Ground-state bootstrap of an anharmonic well in a magnetic field

A spinless particle of unit mass and charge moves in ℝ², with ħ = 1, in a uniform field B = 1 across the plane. H = ½(p − A)² + V, with A = ½B(−y, x) and
  V = 0.5(x² + y²) + 0.25(x² + y²)² + 3x²y² − x.
Bound the ground energy E₀ on both sides.

Bounds, including those on V and trial energies, are rounded outwards (lower ones down, upper ones up). Widths, growth factors and percentages come from the printed numbers, and keep two significant digits.

Expanded,
  H = 0.5p_x² + 0.5p_y² − 0.5xp_y + 0.5yp_x + 0.25x⁴ + 3.5x²y² + 0.25y⁴ + 0.625x² + 0.625y² − x.
Means are averaged over the symmetry y → −y with complex conjugation. The equations of motion are
  i[H, x] = p_x + 0.5y
  i[H, y] = p_y − 0.5x
  i[H, p_x] = 0.5p_y − x³ − 7xy² − 1.25x + 1
  i[H, p_y] = −0.5p_x − 7x²y − y³ − 1.25y
and stationarity gives
  O = y: ⟨p_y⟩ − 0.5⟨x⟩ = 0
  O = p_x: 0.5⟨p_y⟩ − ⟨x³⟩ − 7⟨xy²⟩ − 1.25⟨x⟩ + 1 = 0
  O = xy: ⟨xp_y⟩ + ⟨yp_x⟩ − 0.5⟨x²⟩ + 0.5⟨y²⟩ = 0
  O = xp_x: ⟨p_x²⟩ + 0.5⟨xp_y⟩ + 0.5⟨yp_x⟩ − ⟨x⁴⟩ − 7⟨x²y²⟩ − 1.25⟨x²⟩ + ⟨x⟩ = 0
  O = yp_y: ⟨p_y²⟩ − 0.5⟨xp_y⟩ − 0.5⟨yp_x⟩ − 7⟨x²y²⟩ − ⟨y⁴⟩ − 1.25⟨y²⟩ = 0
No operator lowers the ground energy, so ⟨O†[H, O]⟩ ≥ 0:
  O = x − iy: −⟨xp_y⟩ + ⟨yp_x⟩ + 0.5⟨x²⟩ + 0.5⟨y²⟩ + 1 ≥ 0
  O = p_x + ip_y: −0.5⟨p_x²⟩ − 0.5⟨p_y²⟩ + ⟨x³p_y⟩ − 7⟨x²yp_x⟩ + 7⟨xy²p_y⟩ − ⟨y³p_x⟩ + 1.25⟨xp_y⟩ − 1.25⟨yp_x⟩ − ⟨p_y⟩ + 5⟨x²⟩ + 5⟨y²⟩ + 1.25 ≥ 0
  O = p_x − ip_y: 0.5⟨p_x²⟩ + 0.5⟨p_y²⟩ − ⟨x³p_y⟩ + 7⟨x²yp_x⟩ − 7⟨xy²p_y⟩ + ⟨y³p_x⟩ − 1.25⟨xp_y⟩ + 1.25⟨yp_x⟩ + ⟨p_y⟩ + 5⟨x²⟩ + 5⟨y²⟩ + 1.25 ≥ 0
  O = p_x − ix: −⟨p_x²⟩ + 0.5⟨xp_y⟩ − 0.5⟨yp_x⟩ − ⟨x⁴⟩ − 7⟨x²y²⟩ + 0.25⟨x²⟩ + 3.5⟨y²⟩ + ⟨x⟩ + 1.125 ≥ 0
  O = p_y − iy: −⟨p_y²⟩ + 0.5⟨xp_y⟩ − 0.5⟨yp_x⟩ − 7⟨x²y²⟩ − ⟨y⁴⟩ + 3.5⟨x²⟩ + 0.25⟨y²⟩ + 1.125 ≥ 0
Products of x and p are Weyl-ordered.

The lowest Landau level and V ≥ −0.396, which a sum of squares proves, give E₀ ≥ 0.104. With mixed moments, H equals 1.14 + v†Gv, where the positive pivots of G's Gaussian elimination show that it is a sum of squares:
  v = (p_y, ip_x, y², ixy, x², iy, x, 1), G = [0.5, −0.169, 0, −0.449, 0, −0.651, −0.25, 0; −0.169, 0.5, 0.079, 0, 0.079, 0.25, 0.682, −0.193; 0, 0.079, 0.25, −0.027, 0.241, 0.005, 0.004, −0.181; −0.449, 0, −0.027, 3.018, −0.027, −0.004, 0.019, 0.066; 0, 0.079, 0.241, −0.027, 0.25, 0.005, 0, −0.18; −0.651, 0.25, 0.005, −0.004, 0.005, 0.987, 0.365, −0.013; −0.25, 0.682, 0.004, 0.019, 0, 0.365, 0.985, −0.1965; 0, −0.193, −0.181, 0.066, −0.18, −0.013, −0.1965, 0.193], pivots ≈ 0.50, 0.44, 0.24, 2.6, 0.018, 0.0069, 0.0055, 0.016
So E₀ ≥ 1.14.

By themselves, squares O†O with O above weight 2 add nothing, since their leading terms can't cancel. They count in the rows that impose both ⟨O†O⟩ ≥ 0 and ⟨O†[H, O]⟩ ≥ 0. The weights are 1 for x and y and 2 for each momentum. The table has the least and greatest ⟨H⟩ that the constraints allow, for all O up to a weight, from exactly checked semidefinite duals. The width between them is relative to E₀ − min V ≈ 1.85.

constraints | free moments | lower | upper | width | seconds
squares only | 16 | 1.16 | none | — | 0.02
both, weight 2 | 13 | 1.16 | 2.20 | 0.56 | 0.03
both, weight 3 | 27 | 1.4451 | 1.482 | 0.020 | 0.08
both, weight 4 | 43 | 1.449786 | 1.45036 | 3.1×10⁻⁴ | 0.4
both, weight 5 | 70 | 1.44981159 | 1.44981264 | 5.7×10⁻⁷ | 2

A trial state with 46 oscillator states a mode gives E₀ ≤ 1.44981168. With constraints left out at weight 4, each bound's distance from the opposite end of the best interval, [1.44981159, 1.44981168], grows by the factor in brackets:

restriction | lower | upper
momenta appear in no product | 1.436 (×540) | 2.19 (×1300)
no product of two momenta | 1.44961 (×7.9) | 1.45074 (×1.7)
no O above weight 2 mixes variables | 1.426 (×930) | 1.545 (×170)
⟨O†[H, O]⟩ ≥ 0 only to weight 3, stationarity kept | 1.4465 (×130) | 1.481 (×57)
⟨O†O⟩ only to weight 3 | 1.4476 (×86) | 1.4596 (×18)

With ⟨H⟩ at most the trial state's energy, the constraints bound other means, beside uncertified values.

mean of | certified at weight 4 | an optimum with squares only
L = xp_y − yp_x | [0.04982, 0.04995] | 0.026
x² + y² | [0.60835, 0.60863] | 0.73
x | [0.30336, 0.30359] | 0.23
x² − y² | [0.10150, 0.10164] | 0.070
(x² + y²)² | [0.69031, 0.69066] | 0.60

The trial states (x + iy)ᵐ exp(−(x² + y²)/4v) have energies
  m = 0: 0.25/v + 1.25v + 5v² ≤ 1.625 at v = 0.26
  m = 1: 0.5/v − 0.5 + 2.5v + 15v² ≤ 3.043 at v = 0.23
At B = 0, weight 4 and a trial state put the ground energy in [1.385296, 1.385336], so the diamagnetic shift is in [0.0644755, 0.0645157]. Keeping the zero-field state adds B²⟨x² + y²⟩/8 ≈ 0.0775, which is 20% above the shift's upper bound. In other fields, at weight 4:

B | E₀ | ⟨xp_y − yp_x⟩
0.5 | [1.40159, 1.40225] | [0.0243, 0.0247]
1.5 | [1.52795, 1.52846] | [0.0769, 0.0774]
2 | [1.63325, 1.63370] | [0.1066, 0.1072]